The best order of 9 unequal ions in a linear harmonic trap

9 classical particles move on the x axis: 5 of kind A (charge q = 1, trap energy 0.5x²), 2 of kind B (charge q = 2, trap energy 0.5x²) and 2 of kind C (charge q = 2, trap energy 2x²). A pair at distance r adds qq′/r. Find the order in the ground state, and enclose its energy E₀.

Bounds, including the cost of other orders, are rounded outwards (lower ones down, upper ones up), and the closest rival's energy down and its slack up. Percentages come from the printed bounds.

Clusters first. Write each trap energy as kx²/2. The k total 15, so Lagrange's identity bounds the trap energy below by Σ_pairs kk′r²/30, and each pair can be minimized alone.
pair | number | energy | best r | minimum
AA | 10 | (1/30)r² + 1/r | 2.466 | 0.6082
AB | 10 | (1/30)r² + 2/r | 3.107 | 0.9655
AC | 10 | (2/15)r² + 2/r | 1.957 | 1.5326
BB | 1 | (1/30)r² + 4/r | 3.915 | 1.5326
BC | 4 | (2/15)r² + 4/r | 2.466 | 2.4329
CC | 1 | (8/15)r² + 4/r | 1.554 | 3.8620
So E₀ ≥ 46.18. The sum of a triple's three such pair energies has the minimum (certified as below) AAA 2.036 (×10), AAB 2.752 (×20), ACA 3.795 (×20), BAB 3.649 (×5), ACB 5.036 (×20), ACC 7.346 (×5), BCB 6.463 (×2), BCC 9.151 (×2). Each pair lies in 7 triples, and dividing the total by 7 gives E₀ ≥ 48.31. The 126 clusters of 4, divided by 21, give 51.17. The 126 clusters of 5, divided by 35, give 53.26.

In a fixed order each pair energy is convex in x′ − x, so it lies above its tangent at trial positions, a constant force qq′/r². The particles then decouple. With G the net force on one from the others, minimizing kx²/2 − Gx gives E ≥ E_trial − Σ (kx − G)²/(2k) for that whole order. Take BAAACCAAB at −3.41, −2.27, −1.61, −1, −0.26, 0.62, 1.44, 2.13, 3.29. For each later particle, a row gives the distance, the pair energy and the force on that particle.
B₁ | 1.14, 1.75439, 1.5389 | 1.8, 1.11111, 0.6173 | 2.41, 0.82988, 0.3443 | 3.15, 1.26984, 0.4031 | 4.03, 0.99256, 0.2463 | 4.85, 0.41237, 0.085 | 5.54, 0.36101, 0.0652 | 6.7, 0.59701, 0.0891
A₂ | 0.66, 1.51515, 2.2957 | 1.27, 0.7874, 0.62 | 2.01, 0.99502, 0.495 | 2.89, 0.69204, 0.2395 | 3.71, 0.26954, 0.0727 | 4.4, 0.22727, 0.0517 | 5.56, 0.35971, 0.0647
A₃ | 0.61, 1.63934, 2.6874 | 1.35, 1.48148, 1.0974 | 2.23, 0.89686, 0.4022 | 3.05, 0.32787, 0.1075 | 3.74, 0.26738, 0.0715 | 4.9, 0.40816, 0.0833
A₄ | 0.74, 2.7027, 3.6523 | 1.62, 1.23457, 0.7621 | 2.44, 0.40984, 0.168 | 3.13, 0.31949, 0.1021 | 4.29, 0.4662, 0.1087
C₅ | 0.88, 4.54545, 5.1653 | 1.7, 1.17647, 0.692 | 2.39, 0.83682, 0.3501 | 3.55, 1.12676, 0.3174
C₆ | 0.82, 2.43902, 2.9744 | 1.51, 1.3245, 0.8772 | 2.67, 1.49813, 0.5611
A₇ | 0.69, 1.44928, 2.1004 | 1.85, 1.08108, 0.5844
A₈ | 1.16, 1.72414, 1.4863
particle | G | kx | slack
B₁ | −3.3892 | −3.41 | 0.00022
A₂ | −2.3004 | −2.27 | 0.00046
A₃ | −1.5363 | −1.61 | 0.0027
A₄ | −1.1415 | −1 | 0.010
C₅ | −0.877 | −1.04 | 0.0033
C₆ | 2.4027 | 2.48 | 0.00075
A₇ | 1.4148 | 1.44 | 0.00032
A₈ | 2.1319 | 2.13 | 1.8×10⁻⁶
B₉ | 3.295 | 3.29 | 1.3×10⁻⁵
The rows' pair energies sum to 7.32817 + 4.84613 + 5.02109 + 5.1328 + 7.6855 + 5.26165 + 2.53036 + 1.72414, and the trap adds 19.80785. The minimum for BAAACCAAB is therefore in [59.319, 59.338].

trial for BAAACCAAB | lower | upper | gap/E₀
equal spacing 0.8 from −3.3, matched to the equilibrium | 46 | 61 | 25%
equilibrium rounded to 0.1 | 58.85 | 59.38 | 0.89%
equilibrium rounded to 0.01 | 59.319 | 59.338 | 0.032%
equilibrium rounded to 0.001 | 59.33677 | 59.33690 | 0.00022%
Measured from the final upper bound, the cluster bounds leave 22%, 19%, 14% and 10%.

The closest rival, BAACACAAB, taken at −3.33, −2.18, −1.49, −0.69, 0, 0.69, 1.49, 2.18, 3.33, has the unbalanced forces −0.017, 0.045, −0.088, 0.147, 0, −0.147, 0.088, −0.045, 0.017, so it can't go below its energy less its slack, 59.872 − 0.016 = 59.856. Certifying all 384 orders (up to reflection) at their equilibria, in interval arithmetic, took 1.5 s. The table has the lowest 14 and the highest two.
rank | order | spacings | E, at least
1 | BAAACCAAB | 1.14, 0.66, 0.60, 0.75, 0.87, 0.82, 0.69, 1.16 | 59.33688
2 | BAACACAAB | 1.15, 0.68, 0.81, 0.69, 0.69, 0.81, 0.68, 1.15 | 59.871
3 | BAAAACCAB | 1.12, 0.65, 0.58, 0.56, 0.70, 0.88, 0.95, 1.21 | 60.256
4 | BAAACACAB | 1.13, 0.66, 0.60, 0.74, 0.69, 0.69, 0.93, 1.20 | 60.36
5 | ABACCAAAB | 0.92, 0.93, 0.83, 0.87, 0.75, 0.60, 0.66, 1.13 | 60.94
6 | ABAACCAAB | 0.90, 0.89, 0.61, 0.75, 0.87, 0.82, 0.69, 1.16 | 60.97
7 | BAACAACAB | 1.15, 0.68, 0.80, 0.67, 0.52, 0.67, 0.92, 1.20 | 60.98
8 | AAAACCABB | 0.76, 0.64, 0.60, 0.75, 0.87, 0.82, 0.94, 1.32 | 61.12
9 | AAACCAABB | 0.78, 0.67, 0.81, 0.87, 0.74, 0.61, 0.90, 1.30 | 61.25
10 | ABACACAAB | 0.91, 0.92, 0.81, 0.69, 0.68, 0.81, 0.68, 1.15 | 61.49
11 | AAACACABB | 0.77, 0.66, 0.80, 0.68, 0.69, 0.81, 0.93, 1.31 | 61.72
12 | ABCCAAAAB | 0.95, 1.21, 0.88, 0.70, 0.56, 0.58, 0.65, 1.12 | 61.86
13 | BAAAACACB | 1.11, 0.64, 0.58, 0.55, 0.69, 0.70, 0.70, 1.56 | 61.88
14 | ABAAACCAB | 0.89, 0.87, 0.59, 0.56, 0.70, 0.88, 0.95, 1.21 | 61.92
383 | CAABABAAC | 0.62, 0.49, 0.61, 0.63, 0.63, 0.61, 0.49, 0.62 | 80.82
384 | CAAABBAAC | 0.62, 0.48, 0.48, 0.61, 0.78, 0.61, 0.49, 0.62 | 81.02
The first equilibrium's energy is at most 59.33689. So 59.33688 ≤ E₀ ≤ 59.33689, and the ground state is BAAACCAAB. Any inequivalent order costs at least 0.53 more, about 0.89% of E₀.